Consistent marginals for the spin-½ Ising chain with a field along z

Each site n ∈ ℤ has a spin Sₙ of length ½ (ħ = 1), and

H = Σₙ [−SˣₙSˣₙ₊₁ − 0.5 Sᶻₙ].

Bound the ground-state energy per site, e, by requiring a cluster's density matrix to look translation invariant.

Gaps and percentages come from the printed, rounded numbers.

On S₁…S₄, sharing each term equally among its copies gives

K = −(1/3) (Sˣ₁Sˣ₂ + Sˣ₂Sˣ₃ + Sˣ₃Sˣ₄) − (1/8) (Sᶻ₁ + Sᶻ₂ + Sᶻ₃ + Sᶻ₄),

whose translates add up to H. The sectors of K begin at −0.33382 for even parity of the number of steps down from all spins up and −0.306 for odd. So e ≥ −0.33382 (bounds are verified and rounded outwards). Averaged over translations, the true state has the same reduced density matrix (marginal) on S₁S₂S₃ and S₂S₃S₄, and minimizing ⟨K⟩ under that condition raises the bound to −0.32665. To see what matters, each row below requires one more operator to have the same mean on all its copies in the cluster. Each was picked for its gain and simplicity, from up to 13 tried at that step.

operator | copies' means in the previous optimal density matrix | e ≥ | part of the full gain so far
Sᶻₙ | 0.378, 0.304, 0.304, 0.378 | −0.32831 | 77%
SˣₙSˣₙ₊₁ | 0.169, 0.148, 0.169 | −0.32665 | 100%

The multipliers of these conditions add terms that cancel between translates. Rounded, they give the certificate

K′ = −0.25 Sˣ₁Sˣ₂ − 0.5 Sˣ₂Sˣ₃ − 0.25 Sˣ₃Sˣ₄ − 0.05 Sᶻ₁ − 0.2 Sᶻ₂ − 0.2 Sᶻ₃ − 0.05 Sᶻ₄.

The sectors of K′ begin at −0.327102 for even parity and −0.309 for odd. So e ≥ −0.32711. The last row's −0.32665 uses the multipliers before rounding, in a separate certificate.

On S₁…S₅, equal shares give −0.33063, and equal marginals on S₁…S₄ and S₂…S₅ give −0.32361.

operator | copies' means in the previous optimal density matrix | e ≥ | part of the full gain so far
Sᶻₙ | 0.39, 0.31, 0.30, 0.31, 0.39 | −0.32576 | 69%
SˣₙSˣₙ₊₁ | 0.169, 0.151, 0.151, 0.169 | −0.32361 | 100%

Rounded, the multipliers of these conditions give

K″ = −0.14 Sˣ₁Sˣ₂ − 0.36 Sˣ₂Sˣ₃ − 0.36 Sˣ₃Sˣ₄ − 0.14 Sˣ₄Sˣ₅ − 0.02 Sᶻ₁ − 0.14 Sᶻ₂ − 0.18 Sᶻ₃ − 0.14 Sᶻ₄ − 0.02 Sᶻ₅.

The sectors of K″ begin at −0.32375 for even parity and −0.317 for odd. So e ≥ −0.32375. The last row's −0.32361 uses the multipliers before rounding, in a separate certificate.

Matrix-product states of bond dimension χ give e ≤ −0.3181 (χ = 2), −0.31829 (χ = 4) and −0.3183 (χ = 8 to 32). The best product state found has −0.31250, so the correlation energy is about 0.00580. The table's three lower bounds impose no condition, equal means for the terms of H, and equal marginals. The gap from the third to −0.3183 is given relative to the correlation energy.

cluster | states | no condition | terms of H | marginals | gap | time
S₁S₂ | 4 | −0.354 | −0.354 | −0.354 | 616% | 0.3 s
S₁S₂S₃ | 8 | −0.340 | −1/3 | −1/3 | 259% | 0.02 s
S₁…S₄ | 16 | −0.33382 | −0.32665 | −0.32665 | 144% | 0.03 s
S₁…S₅ | 32 | −0.33063 | −0.32361 | −0.32361 | 92% | 0.03 s
S₁…S₆ | 64 | −0.329 | −0.3220 | −0.3220 | 64% | 0.06 s
S₁…S₇ | 128 | −0.3272 | −0.3210 | −0.3210 | 47% | 0.5 s

Hence −0.3210 ≤ e ≤ −0.3183. The lower bound comes from the marginals on S₁…S₇, by a separate certificate that is not printed. On S₁…S₇, operators outside H add nothing to the digits of −0.3210.

uncertified mean | optimum on 4 spins | on 7 | trial state
SˣₙSˣₙ₊₁ | 0.163 | 0.161 | 0.159
Sᶻₙ | 0.327 | 0.321 | 0.318

The optimum has entropy under 0.01 bits on S₁…S₄ but 0.67 on S₁S₂S₃, a drop that no translation-invariant state can have. On S₁…S₇ the drop is 0.68 bits.

With coefficient g on O = Sᶻₙ, equal marginals within S₁…S₆ and freshly optimized trial states with χ ≤ 16 give:

g | e ≥ | e ≤ | product state | gap | ⟨O⟩ at the optimum | in the trial state
−0.25 | −0.26603 | −0.26588 | −0.26563 | 60% | 0.133 | 0.129
−0.5 | −0.3220 | −0.3183 | −0.31250 | 64% | 0.322 | 0.318
−0.75 | −0.4191 | −0.4179 | −0.3906 | 4.4% | 0.433 | 0.439
−1 | −0.53206 | −0.53177 | −0.50000 | 0.91% | 0.466 | 0.467
−1.5 | −0.771023 | −0.770982 | −0.750000 | 0.20% | 0.486 | 0.486